Using the spin of an open shell in a 2-RDM bound: 9 electrons in 6 orbitals of OF at 1.95 Å

OF, with its nuclei 1.95 Å apart along z. We keep 9 electrons in 6 atom-centred combinations of ROHF/cc-pVTZ orbitals of the doublet, and freeze the other 8. They are 1 = s(O), 2 = p(O→F), 3 = p(F→O), 4 = py(F), 5 = px(O), 6 = py(O).

H = Σ h_pq E_pq + ½ Σ (pq|rs)(E_pq E_rs − δ_qr E_ps), where E_pq = a_p†a_q + b_p†b_q, and a and b annihilate up and down electrons. Our bounds are for this finite model, defined by these rounded integrals, with h_pq = h_qp, (pq|rs) = (qp|rs) = (rs|pq) and all others zero. All energies are in millihartree.
h11 = −5657, h22 = −5080, h33 = −4193, h44 = −4024, h55 = −5040, h66 = −5102, h12 = −231, h13 = −36, h23 = −15, h46 = 11
(11|11) = 818, (11|22) = 768, (11|33) = 283, (11|44) = 257, (11|55) = 789, (11|66) = 802, (22|22) = 805, (22|33) = 325, (22|44) = 289, (22|55) = 731, (22|66) = 743, (33|33) = 909, (33|44) = 814, (33|55) = 285, (33|66) = 285, (44|44) = 909, (44|55) = 259, (44|66) = 260, (55|55) = 825, (55|66) = 756, (66|66) = 857
(12|12) = 149, (13|13) = 1, (15|15) = 160, (16|16) = 163, (23|23) = 6, (24|24) = 1, (25|25) = 42, (26|26) = 42, (34|34) = 47, (56|56) = 42
(11|12) = −24, (11|13) = 5, (11|23) = −15, (11|46) = −7, (22|12) = 37, (22|13) = 5, (22|23) = −9, (22|46) = −5, (33|12) = 53, (33|13) = −17, (33|23) = −11, (33|46) = −1, (44|12) = 43, (44|13) = −17, (44|23) = −14, (44|46) = −2, (55|12) = 9, (55|13) = 2, (55|23) = −12, (55|46) = −6, (66|12) = 9, (66|13) = 2, (66|23) = −13, (66|46) = −8
(12|13) = −6, (12|23) = 10, (12|46) = 2, (13|23) = 2, (14|16) = −2, (14|26) = 1, (14|34) = −1, (15|25) = 12, (15|35) = −1, (16|24) = 3, (16|26) = 13, (16|34) = 4, (16|36) = −1, (23|46) = 1, (24|26) = 1, (24|34) = −1, (25|35) = −2, (26|34) = 2, (26|36) = −2, (34|36) = 1, (45|56) = −1

How cheaply can we narrow the window on the energy E of the lowest doublet, and how much comes from its spin alone? The variational 2-RDM (two-electron reduced density matrix) lower bound, or bootstrap, is a semidefinite program. Its unknowns are the one- and two-body moments (expectation values), and it minimizes ⟨H⟩ under conditions that the true state meets. The moments that it finds, the minimizer, need not be those of any state. They can be taken real, and averaged over spin rotations and the changes of orbitals' signs that leave H unchanged. For an open shell, averaging over rotations makes the program smaller but the bound weaker. We start with the sum rules ⟨N⟩ = 9, ⟨E_pq N⟩ = 9⟨E_pq⟩ and ⟨S²⟩ = ¾, and with ⟨O†O⟩ ≥ 0 for every O that removes two electrons (the P condition), adds two (Q) or moves one (G). Our plan from the start is to take the state with Sz = S in place of the average over rotations. In the first step we compare that with some cheap conditions, and then we set a target for the gap. At each later step we try further conditions, going on to larger ones, up to a limit, if none gains much. We shortlist them by their results, and from that list keep the cheapest that meets the target, or else the cheapest that gains at least nine tenths as much as the best.

For orbital 1, say, α1 = a1†a1, β1 = b1†b1, α1′ = 1 − α1, n1 = E11, m1 = 2 − n1, q1 = n1 − 1, S1 is its spin, and s1 projects on single occupation. A configuration lists the number of electrons in each orbital. The upper bound comes from a trial state, here the lowest doublet eigenvector, at −25599.521. Its main configurations, with their weights rounded down, are 211221 86.0%, 202221 9.3%, 220221 2.7%, 202122 0.77%, 121221 0.45%, 211122 0.26%. Numbers are computed in floating point unless they are called proved. Proved bounds are rounded outwards. Unproved energies and gains can be off by 1 in their last digit, as we round them so that they add up. Working uses the printed numbers, an expectation value given without working uses the unrounded moments, and a 0 may be a small number rounded.

Step 1. P, Q and G give −25607.893, which leaves a gap of 8.372. We show a few of the moments, rounded, in units of 10⁻⁴. We mostly pick ones that differ a lot from the trial state's, or that a test below depends on.
moment | meaning | trial state | minimizer
m5 | holes in px(O) | 13 | 1292
q2 | excess electrons in p(O→F) | −678 | −121
q3 | excess electrons in p(F→O) | 774 | 1087
s3 | p(F→O) singly occupied | 8676 | 8420
s6 | py(O) singly occupied | 9891 | 9167
S3·S6 | spin correlation of p(F→O) and py(O) | −2296 | −2690
E64 | an electron from py(F) to py(O) | 756 | 999
Against the trial state, the minimizer changes the terms of H that move no electrons by −8.32. Among the others, it saves most on moving an electron from py(F) to py(O) (−1.26), then a pair from p(O→F) to py(O) (−1.15), then a pair from px(O) to p(O→F) (−0.84).

In this step we search separately for inequalities that involve the total spin, and reserve up to two numbered tests for them, even if other kinds of test promise more. To find the other numbered tests, we scan thousands of simple inequalities and equations at the minimizer, and pick a few that it breaks, favouring short ones with a large estimated gain.

(1) While p(F→O) holds one electron, the other orbitals have spin 0 or 1, to make ½ in all. Then S3·S = ½(S² + S3² − (S − S3)²) is ¾ or −¼. So S3·S ≥ −¼ s3.
⟨S3·S⟩ = ⟨¾ s3 + S1·S3 + S2·S3 + S3·S4 + S3·S5 + S3·S6⟩ = ¾(8420) + (−26) + (−5758) + (−12) + (−184) + (−2690) = −2355
⟨¼ s3 + S3·S⟩ = ¼(8420) + (−2355) = −250, which is impossible. The trial state gives 518. Mixing in 250/768 ≈ 33% of the trial state would repair it, so alone it can close at most that much of the gap.

(2) X = q2 + q3, the electrons in p(O→F) and p(F→O) less 2, takes integer values, so X² ≥ X.
⟨X⟩ = ⟨q2 + q3⟩ = −121 + 1087 = 966
⟨X²⟩ = ⟨2 − s2 − s3 + 2 q2q3⟩ = 20000 − 8385 − 8420 + 2(−1357) = 481
⟨½X(X − 1)⟩ = ½(481) − ½(966) = −242.5, which is impossible. The trial state gives 18.1.

(3) W = 2 S2·S3 + S3·S6 vanishes unless p(F→O) has an unpaired electron. If only orbital 2 has one too, W ≥ −3/2, and if only 6 has, W ≥ −¾. If both have, W is ¾ in the quartet and −¾ ± ½√3 in the doublets. So, rounding down, W ≥ −(13/8) s3.
⟨(13/8) s3 + 2 S2·S3 + S3·S6⟩ = (13/8)(8420) + 2(−5758) + (−2690) = −523.5, which is impossible. The trial state gives 145. So alone it can close at most 523.5/668.5 ≈ 78% of the gap.

Erdahl's T1 condition is ⟨O†O + OO†⟩ ≥ 0 for any sum O of products of three annihilators. The three-body terms cancel. T2 is like T1, but for products of a creator followed by two annihilators. Braces limit O to some orbitals. Three sets in braces give the orbitals for each of O's three factors. Doublet or quartet limits O to that spin. We can ask that a few orbitals have a positive reduced density matrix, with only the electron numbers and spins that the other orbitals can complete. Its higher moments are new unknowns, shared with any other condition on those orbitals.
A condition's cost is its number of Lagrange multipliers: one for an equation or inequality, and r(r + 1)/2 for each spin block with r rows, which makes 2034 for P, Q and G. Its least eigenvalue is that of its matrix at the current minimizer, in the moments' units, with a row for each distinct product of operators. Its gain is the rise in the bound when we add it and solve again. A density matrix has a row for each allowed state. Higher moments are chosen to make the least eigenvalue as large as possible, even where kept conditions share them.
Instead of averaging over rotations, we can take the member |ψ⟩ of the multiplet with Sz = S. Its up and down moments are then separate unknowns, the sum rules say that N↑ − 5, N↓ − 4 and S₊ = Σ a_p†b_p annihilate it, and each block has one change in Sz instead of one spin.
To search for good orbitals for a type of condition, we estimate the gains of many choices, solve with up to three of the most promising, and list the best. Other candidates may just take the orbitals of a numbered test. In all we solve with 15 conditions, and list 10.
condition | cost | least eigenvalue | gain
(1) alone | 1 | – | 0.270
(3) alone | 1 | – | 0.334
(1) for every choice of orbitals | 6 | – | 0.270
(2) for every choice of orbitals | 15 | – | 0.476
density matrix of {2,3,6} | 70 | −71 | 5.179
quartet T2 on {2,3,5,6} | 300 | −373 | 3.739
T1 on {2,3,6}{1,2,5,6}{1,3,5,6} | 796 | −297 | 0.544
T1 on {1,2,3,5,6} | 875 | −297 | 0.545
T2 on {2,3,4,6}†{2,3}{2,4,6} | 1200 | −371 | 3.194
P, Q and G for Sz = S | 5772 | – | 7.584
Taking Sz = S gains most in this table, but we put a low cap on the others' cost. Adding all of T1 instead would gain 0.588 at a cost of 2695. As planned, we take Sz = S from now on, and the gap falls to 0.788. We set a target of 0.07.

Step 2.
moment | meaning | trial state | minimizer
m5 | holes in px(O) | 13 | 176
α5 − β5 | spin density of px(O) | 0 | 81
α6 − β6 | spin density of py(O) | 9026 | 8913
S2·S6 | spin correlation of p(O→F) and py(O) | 1640 | 1594
E25² | a pair from px(O) to p(O→F) | −155 | −391

The negative eigenvalues of the whole T2 matrix, over spin orbitals, add up to −1496 in those units, with most weight on products of the orbitals 3†56 (9%), 6†23 (6%), 2†56 (6%) and 5†34 (5%).

(4) In a doublet, the spins of p(O→F) and p(F→O) are correlated equally along every axis, since 3 S2z S3z − S2·S3 has spin 2, which can't couple ½ to ½.
⟨3 S2z S3z − S2·S3⟩ = ⟨½ α2α3 − ½ β2α3 − ½ α2β3 + a2†b3†b2a3 + ½ β2β3⟩ = ½(519) − ½(2876) − ½(5463) + 3851 + ½(70) = −24, which is impossible.

(5) X = β2 + β3 − α6 takes integer values, so X(X − 1) ≥ 0.
⟨½X(X − 1)⟩ = ⟨α6 + β2β3 − β2α6 − β3α6⟩ = 9571 + 70 − 3158 − 6504 = −21, which is impossible. The trial state gives 1.3.

T2′ extends T2 by letting each of its two squares add its own single annihilators, on any of the same orbitals, to O. Spin-resolved P, Q and G count only the part of O|ψ⟩ whose spin equals its Sz = M ≥ 0. With O′ = [S₊, O] and O″ = [S₊, O′], its squared norm is ⟨O†O⟩ − ⟨O′†O′⟩/(2M + 2) + ⟨O″†O″⟩/(2(2M + 2)(2M + 3)). The quadrupole sum rules say that all two-body operators of spin 2 have zero expectation in a doublet.
We solve with 13 conditions, and list 10.
condition | cost | least eigenvalue | gain
(5) for every choice of orbitals | 60 | – | 0.056
density matrix of {3,5,6} | 100 | – | 0.263
density matrix of {2,3,6} | 100 | – | 0.087
T2 on {4,5} | 116 | −7.5 | 0.008
quadrupole sum rules | 120 | – | 0.194
T2 on {3,5}†{6}{3,5} | 176 | −33 | 0.104
T2′ on {3,5}†{6}{3,5} | 362 | −33 | 0.104
spin-resolved P | 786 | 19 | 0.000
spin-resolved Q | 786 | 0 | 0.000
spin-resolved G | 3294 | −43 | 0.157
We keep the density matrix of {3,5,6}, and the gap falls to 0.525.

Step 3.
moment | meaning | trial state | minimizer
m5 | holes in px(O) | 13 | 69
s6 | py(O) singly occupied | 9891 | 9839
α2 − β2 | spin density of p(O→F) | 3050 | 3016
α6 − β6 | spin density of py(O) | 9026 | 8988
E21² | a pair from s(O) to p(O→F) | −196 | −220

The negative eigenvalues of T2 add up to −434, led by 1†34 (6%), 6†23 (5%), 3†56 (5%) and 3†23 (4%).

(6) In a doublet, the spins of p(O→F) and py(F) are correlated equally along every axis, since S2·S4 − 3 S2z S4z has spin 2, which can't couple ½ to ½.
⟨S2·S4 − 3 S2z S4z⟩ = ⟨½ α2α4′ − ½ β2α4′ − ½ α2β4′ − a2†b4†b2a4 + ½ β2β4′⟩ = ½(8) − ½(7) − ½(40) − 0 + ½(32) = −3.5, which is impossible.

We solve with 12 conditions, and list 8.
condition | cost | least eigenvalue | gain
density matrix of {2,3,6} | 100 | – | 0.018
T2 on {1,2} | 116 | 0.03 | 0.000
quadrupole sum rules | 120 | – | 0.093
T2 on {2,6}†{3}{2,4} | 176 | −6.2 | 0.009
spin-resolved Q | 786 | 0 | 0.000
spin-resolved P | 786 | 14 | 0.000
T2′ on {1,3}†{1,3}{4,6} | 1128 | −5.2 | 0.125
spin-resolved G | 3294 | −7.8 | 0.078
We keep T2′ on {1,3}†{1,3}{4,6}, and the gap falls to 0.400.

Step 4. The unit is now 10⁻⁵.
moment | meaning | trial state | minimizer
m5 | holes in px(O) | 131 | 660
α4 − β4 | spin density of py(F) | 1080 | 1384
α6 − β6 | spin density of py(O) | 90264 | 89888
S3·S5 | spin correlation of p(F→O) and px(O) | 0 | −170
E25² | a pair from px(O) to p(O→F) | −1553 | −2444
Against the trial state, the minimizer changes the terms of H that move no electrons by +0.39. Among the others, it saves most on moving a pair from px(O) to p(O→F) (−0.37), then an electron from py(F) to py(O) (−0.30).

The negative eigenvalues of T2 add up to −3687, led by 3†56 (6%), 6†23 (5%), 5†34 (5%) and 3†23 (4%).

(7) In a doublet, the spins of s(O) and py(F) are correlated equally along every axis, since S1·S4 − 3 S1z S4z has spin 2, which can't couple ½ to ½.
⟨S1·S4 − 3 S1z S4z⟩ = ⟨−½ α1′α4′ + ½ β1′α4′ + ½ α1′β4′ − a1†b4†b1a4 − ½ β1′β4′⟩ = −½(0) + ½(2) + ½(22) − 2 − ½(46) = −13, which is impossible.

We solve with 30 conditions, and list 12. From a long list like this one we also drop some at random, but never the best of all.
condition | cost | least eigenvalue | gain
density matrix of {2,3,6} | 100 | – | 0.018
quadrupole sum rules | 120 | – | 0.087
T2 on {2,5}†{3,5}{4,6} | 672 | −78 | 0.080
spin-resolved P | 786 | 108 | 0.000
spin-resolved Q | 786 | 0 | 0.000
T2 on {1,2,3} | 1422 | −6.2 | 0.010
T2′ on {1,2,3} | 1896 | −6.2 | 0.011
T2 on {4,6}†{3,4}{1,2,3,6} | 2190 | −53 | 0.012
spin-resolved G | 3294 | −77 | 0.078
T2 on {1,2,3,4,5,6}†{2,3,5}{2,3,4,5} | 17334 | −79 | 0.081
T2 on {1,2,3,4,5} | 33350 | −66 | 0.211
T2 on {1,2,3,4,5,6}†{2,3,5}{2,3,4,5,6} | 35550 | −107 | 0.247
We keep T2 on {1,2,3,4,5,6}†{2,3,5}{2,3,4,5,6}, and the gap falls to 0.153.

Step 5.
moment | meaning | trial state | minimizer
m5 | holes in px(O) | 131 | 442
α5 − β5 | spin density of px(O) | 0 | 175
α6 − β6 | spin density of py(O) | 90264 | 89902
S3·S5 | spin correlation of p(F→O) and px(O) | 0 | −98
E21² | a pair from s(O) to p(O→F) | −1958 | −2036

The negative eigenvalues of T2 add up to −736, led by 2†34 (7%), 1†34 (6%), 1†16 (6%) and 3†23 (6%).

(8) In a doublet, the spins of s(O) and py(O) are correlated equally along every axis, since 3 S1z S6z − S1·S6 has spin 2, which can't couple ½ to ½.
⟨3 S1z S6z − S1·S6⟩ = ⟨−½ α1′α6 + ½ β1′α6 + ½ α1′β6 + a1†b6†b1a6 − ½ β1′β6⟩ = −½(315) + ½(457) + ½(30) + (−54) − ½(85) = −10.5, which is impossible.

The Brillouin conditions are ⟨[H, E_pq]⟩ = 0, which holds in any eigenstate.
We solve with 10 conditions, and list 9.
condition | cost | least eigenvalue | gain
Brillouin conditions | 15 | – | 0.000
density matrix of {1,2,6} | 100 | – | 0.033
quadrupole sum rules | 120 | – | 0.048
density matrices of all pairs | 315 | – | 0.001
spin-resolved P | 786 | 104 | 0.000
spin-resolved Q | 786 | 0 | 0.000
spin-resolved G | 3294 | −32 | 0.039
T2 on {1,2,3,4} | 8432 | −49 | 0.073
T2 on {1,2,3,4,6}†{1,2,3}{1,2,3,4,6} | 24720 | −52 | 0.134
We keep T2 on {1,2,3,4,6}†{1,2,3}{1,2,3,4,6}, and the gap falls to 0.019.

That meets the target. All three spin-resolved conditions and the quadrupole sum rules, in place of our additions, would leave 0.560. Leaving out each addition in turn would lose 0.001, 0.000, 0.202 and 0.134. So T2′ on {1,3}†{1,3}{4,6}, the costliest that the target can spare, could now be dropped, which would save 1128 and leave a gap of 0.019. For comparison, P, Q and G for Sz = S would leave 0.719 with all of T1 at a cost of 8610, or 0.000 with all of T2′ at a cost of 109632.

For the conditions that we kept, the Lagrange multipliers write H as a constant plus terms with nonnegative expectation values (a sum-of-squares certificate, too long to print). Rounding them and the trial state, checking in exact arithmetic and rounding the result outwards proves −25599.540 ≤ E ≤ −25599.520.
Evaluating the certificate in the trial state shows where the remaining gap is, rounded so as to add up: 0.001 in Q, 0.003 in G, 0.001 in the density matrix of {3,5,6}, 0.003 in T2 on {1,2,3,4,5,6}†{2,3,5}{2,3,4,5,6} and 0.011 in T2 on {1,2,3,4,6}†{1,2,3}{1,2,3,4,6}. The other conditions have under 0.001 each.